Quantum energy of scalar vibrations on a two-dimensional net with coordination 4 and 5 at T = 1/4

The infinite net has sites A, B, C and D in each cell (r₁,r₂). The bonds are A–A(1,0), A–B, A–B(1,0), A–D(0,−1), B–C, B–C(−1,0), C–D, C–D(−1,0), D–D(1,0) and their translates, where a bare letter means cell 0. Each site has one displacement u, with mass 1. Bonds have energy ½κ(u − u′)², with κ = 1 on every bond. With ħ and Boltzmann's constant 1, bound W, the excess of the quantum over the classical mean energy per mode.

Bounds are rounded outwards (lower ones down, upper ones up), and the gaps between them come from the printed numbers. The factor by which the site weights grow is rounded up to a multiple of 1/2.

W is the mean of g = T(y coth y − 1), y = 2√x, over the eigenvalues x = ω² of D, the matrix of force constants. As a sum of 2Tx/(x + ν²) over Matsubara frequencies ν, g(x) has derivatives of alternating sign. The absolute entries of D map the site weights (3, 2, 2, 3) to (28, 18, 18, 28), at most 19/2 times as much, so x ≤ 19/2.

Summing the squares in a row of Dᵏ gives the diagonal of D²ᵏ.
At A and D, D²: 5² + 5×1² = 30; D⁴: 30² + 10² + 2×9² + 2×8² + 3×2² + 8×1² = 1310; D⁶: 194² + 86² + 2×71² + 2×56² + 2×28² + 24² + 2×13² + 2×12² + 4×11² + 4×3² + 3×2² + 10×1² = 64698.
At B and C, D²: 4² + 4×1² = 20; D⁴: 20² + 4×8² + 3×2² + 6×1² = 674; D⁶: 112² + 2×57² + 2×56² + 24² + 2×23² + 2×12² + 4×11² + 2×3² + 4×2² + 10×1² = 27764; D⁸: 674² + 2×398² + 2×382² + 214² + 2×197² + 2×109² + 2×93² + 2×92² + 2×44² + 4×32² + 2×15² + 4×14² + 2×13² + 2×11² + 6×3² + 6×2² + 10×1² = 1254204.

For k = 0, 1, …, the moments mₖ = ⟨xᵏ⟩ begin 1, 9/2, 25, 153, 992, 6682, 46231, 326208. The means of (19/2 − x)xᵏ begin 5, 71/4, 169/2, 923/2, 2742, 17248.

A Gauss, Radau or Lobatto rule replaces the spectrum by a few weighted nodes with the same moments up to order K, fixing none, one or both ends of x's range as nodes. The others are the roots of a polynomial that is orthogonal under the weight which vanishes at those ends. The rule integrates a Hermite interpolant of g, whose remainder has one sign, so rules with a node at 0 give lower bounds and the others upper bounds.
K = 1: Lobatto gives (10/19) g(0) + (9/19) g(19/2), so W ≥ 0.611.
   Gauss gives g(9/2), so W ≤ 0.812.
K = 2: Radau gives (19/100) g(0) + (81/100) g(50/9), so W ≥ 0.752.
   Radau gives (100/119) g(71/20) + (19/119) g(19/2) ≈ 0.5824 + 0.2061, so W ≤ 0.789.
K = 3: Lobatto gives 0.1338 g(0) + 0.7867 g(338/71) + 0.07946 g(19/2) ≈ 0 + 0.6618 + 0.1026, so W ≥ 0.764.
   Gauss, from the roots of 19x² − 162x + 254, gives 0.4460 g((81 − √1735)/19) + 0.55402 g((81 + √1735)/19) ≈ 0.2114 + 0.5654, so W ≤ 0.777.
K = 4: Radau, from the roots of 127x² − 1278x + 2782, gives (103/1391) g(0) + 0.5060 g(3.185) + 0.41995 g(6.878) ≈ 0 + 0.3257 + 0.4457, so W ≥ 0.7714.
   Radau, from the roots of 1719x² − 12922x + 16822, gives 0.351476 g(1.67507) + 0.61503 g(5.8421) + 0.03349 g(19/2) ≈ 0.14216 + 0.58961 + 0.04324, so W ≤ 0.7751.
K = 5: Lobatto, from the roots of 8411x² − 77390x + 149734, gives 0.06027 g(0) + 0.4348 g(2.767) + 0.4892 g(6.434) + 0.01572 g(19/2) ≈ 0 + 0.25386 + 0.49818 + 0.02030, so W ≥ 0.7723.
   Gauss, from the roots of 103x³ − 1279x² + 4324x − 3242, gives 0.20294 g(1.0463) + 0.480026 g(4.188) + 0.317036 g(7.183) ≈ 0.05659 + 0.37144 + 0.34561, so W ≤ 0.7737.
K = 6: Radau, from the roots of 6484x³ − 91485x² + 382594x − 444394, gives 0.04004 g(0) + 0.27166 g(1.9314) + 0.429682 g(4.82786) + 0.2586197 g(7.350052) ≈ 0 + 0.122315 + 0.364780 + 0.285930, so W ≥ 0.77302.
   Radau, from the roots of 171454x³ − 1980541x² + 6081554x − 3943578, gives 0.16922 g(0.88291) + 0.446951 g(3.78401) + 0.377383 g(6.88452) + 0.006445 g(19/2) ≈ 0.040994 + 0.323342 + 0.400777 + 0.008321, so W ≤ 0.77344.

Gaps are relative to the last row's midpoint, W ≈ 0.773, and some odd K are skipped.
K | W ≥ | W ≤ | gap/W
6 | 0.77302 | 0.77344 | 0.054%
7 | 0.77312 | 0.77328 | 0.021%
8 | 0.773200 | 0.773250 | 0.0065%
10 | 0.7732208 | 0.7732269 | 0.00079%
12 | 0.77322331 | 0.77322404 | 9.4×10⁻⁵%
These rules and 20 exact moments took 0.08 s. The Wigner–Kirkwood series begins 3/2 − 20/9 + 544/105 − 63488/4725 ≈ −8.978, with growing terms. At K = 8, knowing only x ≤ 19 gives W ≤ 0.773263, and having no ceiling W ≤ 0.773277, which multiply the gap by 1.3 and 1.5.

Taking diagonal elements on C alone, with moments 1, 4, 20, 112, 674, 4256, …, bounds its kinetic energy per coordinate: 0.48249505 ≤ ⟨p²/2m⟩ ≤ 0.48249531, where classically it is 1/8.